Anticommuting sets for a compass model in a field on an infinite decorated chain of three sites per cell

Each site has a spin ½ with Pauli matrices X, Y, Z, and a string is a product of these. H is the sum of h over all shifts of the site numbers by multiples of 3. Enclose the ground-state energy per cell, e₀, for
  (a) h = −3Z₁Z₃ − 3X₁X₅ − 3Y₂Y₃ − 3Z₂Z₅ − 3X₂X₆ − 3X₃X₆ − X₁ − X₂ − X₃
  (b) h = −2Y₁Y₃ − X₁X₅ − 2Z₂Z₃ − 2Y₂Y₅ − 2X₂X₆ − 2X₃X₆ − Y₁ − Y₂ − Y₃

Bounds are rounded outwards (lower ones down, upper ones up). Percentages come from the rounded numbers as printed.

(a) Giving each term its own lowest eigenvalue, e₀ ≥ −21. After averaging the state over shifts, a string and its shifts have the same mean. These terms anticommute:
  Z₁Z₃ with X₁X₅, Y₂Y₃, X₃X₆, X₁, X₃
  X₁X₅ with Z₂Z₅, Y₅Y₆, Z₅Z₈
  Y₂Y₃ with Z₂Z₅, X₂X₆, X₃X₆, X₂, X₃
  Z₂Z₅ with X₂X₆, X₂, Y₅Y₆, X₅X₉, X₅
  X₂X₆ with Z₄Z₆, Y₅Y₆
  X₃X₆ with Z₄Z₆, Y₅Y₆
A sum Σ aP of mutually anticommuting strings squares to Σ a², so it is at least −√(Σ a²). Splitting the terms into such groups,
  −3Z₁Z₃ − 3Y₂Y₃ − 3X₃X₆ ≥ −√(9 + 9 + 9) = −3√3
  −3X₁X₅ − 3Z₂Z₅ ≥ −√(9 + 9) = −3√2
  −X₁ − X₂ − X₃ − 3X₂X₆ ≥ −6 (term by term)
and e₀ ≥ −6 − 3√2 − 3√3 ≥ −15.4388.

Putting a = ⟨P⟩ gives Σ⟨P⟩² ≤ 1 on any such set. These inequalities can be added with weights, even where the sets overlap. The weighted sets
  1 × {Z₁Z₃, X₁}
  1 × {Z₁Z₃, Y₂Y₃, X₃}
  1 × {Y₂Y₃, Z₂Z₅, X₂}
  2 × {Y₂Y₃, Z₂Z₅, X₂X₆}
  3 × {Z₁Z₃, Y₂Y₃, X₃X₆}
  3 × {X₁X₅, Z₂Z₅, Y₅Y₆}
  1 × {X₂X₆, Z₄Z₆, Y₅Y₆}
add up to 6⟨Z₁Z₃⟩² + 3⟨X₁X₅⟩² + 11⟨Y₂Y₃⟩² + 6⟨Z₂Z₅⟩² + 3⟨X₂X₆⟩² + 3⟨X₃X₆⟩² + ⟨X₁⟩² + ⟨X₂⟩² + ⟨X₃⟩² ≤ 12. By Cauchy–Schwarz, with each squared coupling divided by its coefficient in that sum,
  ⟨h⟩² ≤ 12·(9/6 + 9/3 + 9/11 + 9/6 + 9/3 + 9/3 + 1 + 1 + 1) = 2088/11,
so e₀ ≥ −13.7775.

For an upper bound, start from the state with X₁ = X₂ = X₃ = 1, repeated every three sites. With c = cos θ and s = sin θ, U = exp(iθG/2) has U†PU = cP + i·sPG if P anticommutes with G. Apply U, with all its repeats, in turn for
  G = Z₁Y₃, c₁ = 40/41, s₁ = 9/41
  G = Z₂Y₃, c₂ = 40/41, s₂ = −9/41
Only products of the fixed strings have nonzero means in the starting state, so ⟨Z₁Z₃⟩ = s₁c₂ = 360/1681, ⟨X₁X₅⟩ = ⟨X₃⟩ = c₁c₂ = 1600/1681, ⟨Y₂Y₃⟩ = −s₂ = 9/41, ⟨Z₂Z₅⟩ = 0, ⟨X₂X₆⟩ = c₁c₂² = 64000/68921, ⟨X₃X₆⟩ = c₁²c₂² = 2560000/2825761, ⟨X₁⟩ = c₁ = 40/41, ⟨X₂⟩ = c₂ = 40/41. This gives ⟨h⟩ = −3·(360/1681) − 3·(1600/1681) − 3·(9/41) − 3·(64000/68921) − 3·(2560000/2825761) − 40/41 − 40/41 − 1600/1681 ≤ −12.5631.

Hence −13.7775 ≤ e₀ ≤ −12.5631, a gap of 9.7% of the trial energy's depth below the spectrum's mean (at 0). A ring of 12 sites gives −12.928 (uncertified).

(b) Term by term, e₀ ≥ −14. These terms anticommute:
  Y₁Y₃ with X₁X₅, Z₂Z₃, X₃X₆
  X₁X₅ with Y₂Y₅, Y₁, Z₅Z₆, Y₅Y₈, Y₅
  Z₂Z₃ with Y₂Y₅, X₂X₆, X₃X₆, Y₂, Y₃
  Y₂Y₅ with X₂X₆, Z₅Z₆, X₅X₉
  X₂X₆ with Y₂, Y₄Y₆, Z₅Z₆, Y₆
  X₃X₆ with Y₃, Y₄Y₆, Z₅Z₆, Y₆
Grouping the terms,
  −2Z₂Z₃ − 2Y₁Y₃ − 2X₃X₆ ≥ −√(4 + 4 + 4) = −2√3
  −X₁X₅ − Y₅ ≥ −√(1 + 1) = −√2
  −2Y₂Y₅ − 2X₂X₆ ≥ −√(4 + 4) = −2√2
  −Y₁ − Y₃ ≥ −2 (term by term)
and e₀ ≥ −2 − 3√2 − 2√3 ≥ −9.7068.

The weighted sets
  2 × {X₁X₅, Y₁}
  4 × {Z₂Z₃, Y₂Y₅, X₂X₆}
  1 × {Z₂Z₃, X₂X₆, Y₂}
  2 × {Z₂Z₃, X₃X₆, Y₃}
  4 × {Y₁Y₃, Z₂Z₃, X₃X₆}
  1 × {X₁X₅, Z₅Z₆, Y₅}
add up to 4⟨Y₁Y₃⟩² + 3⟨X₁X₅⟩² + 12⟨Z₂Z₃⟩² + 4⟨Y₂Y₅⟩² + 5⟨X₂X₆⟩² + 6⟨X₃X₆⟩² + 2⟨Y₁⟩² + 2⟨Y₂⟩² + 2⟨Y₃⟩² ≤ 14. By Cauchy–Schwarz,
  ⟨h⟩² ≤ 14·(4/4 + 1/3 + 4/12 + 4/4 + 4/5 + 4/6 + 1/2 + 1/2 + 1/2) = 1183/15,
so e₀ ≥ −8.8807.

For an upper bound, start from the state with Y₁ = Y₂ = Y₃ = 1, repeated every three sites. Apply U, with all its repeats, in turn for
  G = X₂Z₃, c₁ = 24/25, s₁ = −7/25
  G = Z₂X₆, c₂ = 40/41, s₂ = 9/41
Then ⟨Y₁Y₃⟩ = ⟨Y₂⟩ = ⟨Y₃⟩ = c₁c₂ = 192/205, ⟨X₁X₅⟩ = ⟨X₃X₆⟩ = 0, ⟨Z₂Z₃⟩ = −s₁c₂ = 56/205, ⟨Y₂Y₅⟩ = c₁²c₂² = 36864/42025, ⟨X₂X₆⟩ = c₁s₂ = 216/1025, ⟨Y₁⟩ = 1. This gives ⟨h⟩ = −2·(192/205) − 2·(56/205) − 2·(36864/42025) − 2·(216/1025) − 1 − 192/205 − 192/205 ≤ −7.4685.

Hence −8.8807 ≤ e₀ ≤ −7.4685, a gap of 19% of the trial energy's depth below the spectrum's mean (at 0). A ring of 12 sites gives −7.898.